Bounds on the barrier to linearity of triplet HSiCl

HSiCl lies in the yz plane, with z pointing from Si to Cl and H on the +y side. The geometries, and the symmetries whose lowest states are wanted, are (each labelled in its own group):
∠HSiCl | Si–H | Si–Cl | state | configuration
116° | 1.50 Å | 2.08 Å | ³A″ in Cs | 9a′² 10a′² 11a′² 3a″² 12a′² 13a′¹ 4a″¹
150° | 1.52 Å | 2.09 Å | ³A″ in Cs | 9a′² 10a′² 11a′² 3a″² 12a′² 13a′¹ 4a″¹
180° | 1.63 Å | 2.18 Å | ³B₁ in C₂v | 7σ² 8σ² 9σ² 3π⁴ 10σ¹ 4π¹

At each geometry Ĥ is the Coulomb Hamiltonian of 12 electrons (20 more are frozen) in 9 orbitals: the highest occupied orbitals of restricted Hartree–Fock in cc-pVTZ, and the virtual combinations that complete the STO-3G space by largest overlap. Its rounded integrals define a finite-basis problem, not the continuum one. Bound the energy differences, in mEh, from k Lanczos steps on each Hartree–Fock (HF) determinant. Bounds are rounded outwards. Widths are taken from the printed bounds; other table entries, intermediate steps and diagnostics use unrounded values.

As exceptions, Ritz differences, bounds on differences and percentages based on them come from bounds that are already rounded. The percentage after “at least” is rounded down.

Count each spectrum from its own HF energy (−749.011 Eh at 116°), so that the first Lanczos element is a₁ = 0. Later diagonal elements are a_k, and off-diagonal ones b_k. β is the second level rounded down, proved by an untimed Cholesky factorization of the whole matrix with its lowest state lifted. Percentages are the largest uncertified weights of excitations.
∠HSiCl | HF energy | states | second level | β | largest part of b₁² | b₁ | a₂ | b₂
116° | 0 | 1722 | 79% 12a′ → 13a′ | 199 | 10% 10a′ 11a′ → 15a′² | 175.24 | 1340.67 | 473.78
150° | 22.52443 | 1722 | 74% 13a′ → 14a′ | 180 | 14% 10a′ 11a′ → 14a′ 15a′ | 177.75 | 1304.47 | 521.07
180° | 65.6468 | 858 | 77% 9σ → 10σ | 210 | 15% 9σ → 11σ | 167.14 | 1172.88 | 541.34

The lowest Ritz value U is an upper bound, and Temple's U − σ²/(β − U) a lower one. Lehmann's, the best from the same moments, is the lowest level after adding the diagonal element that makes β an eigenvalue. Take k = 2. At 116°, U = 1340.67/2 − √(1340.67²/4 + 175.24²) ≈ −22.53, with the residual σ = 473.78×22.53/√(175.24² + 22.53²) = 60.41, so Temple gives −22.53 − 60.41²/221.53 ≈ −39.0. Lehmann's extra element is 199 + 473.78²/(1340.67 − 199 + 175.24²/199) = 372.2, which gives −37.1. At 180°, U = 1172.88/2 − √(1172.88²/4 + 167.14²) ≈ −23.35, with the residual σ = 541.34×23.35/√(167.14² + 23.35²) = 74.90, so Temple gives −23.35 − 74.90²/233.35 ≈ −47.4. Lehmann's extra element is 210 + 541.34²/(1172.88 − 210 + 167.14²/210) = 477.4, which gives −42.9.

To enclose the difference between 180° and 116° (uncertified, 62.57), start from that of the HF energies, add a bound on the first one's correlation energy, and subtract the opposite bound on the second's. The correlation energies shown use Lehmann's bound:
k | ms | correlation, 116° | correlation, 180° | Ritz difference (no bound) | Temple | Lehmann | width/difference
1 | 4 | [−154.4, 0] | [−133.1, 0] | 65.6 | [−67.5, 220.1] | [−67.5, 220.1] | 4.6
2 | 9 | [−37.1, −22.5] | [−42.9, −23.3] | 64.8 | [40.7, 81.4] | [45.2, 79.5] | 0.55
3 | 13 | [−27.6, −24.5] | [−32.0, −26.6] | 63.55 | [55.5, 67.7] | [58.1, 66.7] | 0.14
4 | 18 | [−26.1, −24.9] | [−29.6, −27.5] | 63.05 | [59.2, 65.0] | [60.9, 64.3] | 0.054
6 | 26 | [−25.39, −25.19] | [−28.60, −28.13] | 62.71 | [61.40, 63.14] | [62.23, 62.91] | 0.011
8 | 35 | [−25.303, −25.249] | [−28.43, −28.29] | 62.61 | [62.185, 62.764] | [62.465, 62.660] | 0.0031
10 | 43 | [−25.284, −25.268] | [−28.372, −28.340] | 62.57 | [62.475, 62.637] | [62.542, 62.591] | 0.00078

Against the uncertified −25.28 and −28.35, the printed upper bounds at k = 4 are off by 0.38 and 0.85, which cancel to 0.47 in their difference. In the enclosure they add, along with Lehmann's 0.82 and 1.25, to 3.3 before its own rounding. The first row to prove that 180° lies above 116° is k = 2. Correlation within this space lowers the difference by at least 4.6%.

∠HSiCl | largest weights (uncertified) | correlation, k = 10 | above 116° | kJ/mol | CCSD(T), kJ/mol
116° | 98% ROHF | [−25.284, −25.268] | 0 | 0 | 0
150° | 97% ROHF | [−27.666, −27.644] | [20.126, 20.165] | [52.84, 52.95] | 49.3
180° | 96% ROHF | [−28.372, −28.340] | [62.542, 62.591] | [164.20, 164.34] | 137.7

No other symmetry of the same spin in this space falls below these bounds. So in this model any path from 116° through the 180° geometry climbs at least 164.20 kJ/mol; other paths are not bounded. The last column, uncertified, correlates the valence electrons in all of cc-pVTZ. It puts 180° 16% below the middle of its interval, an effect of the small space that the bounds do not cover.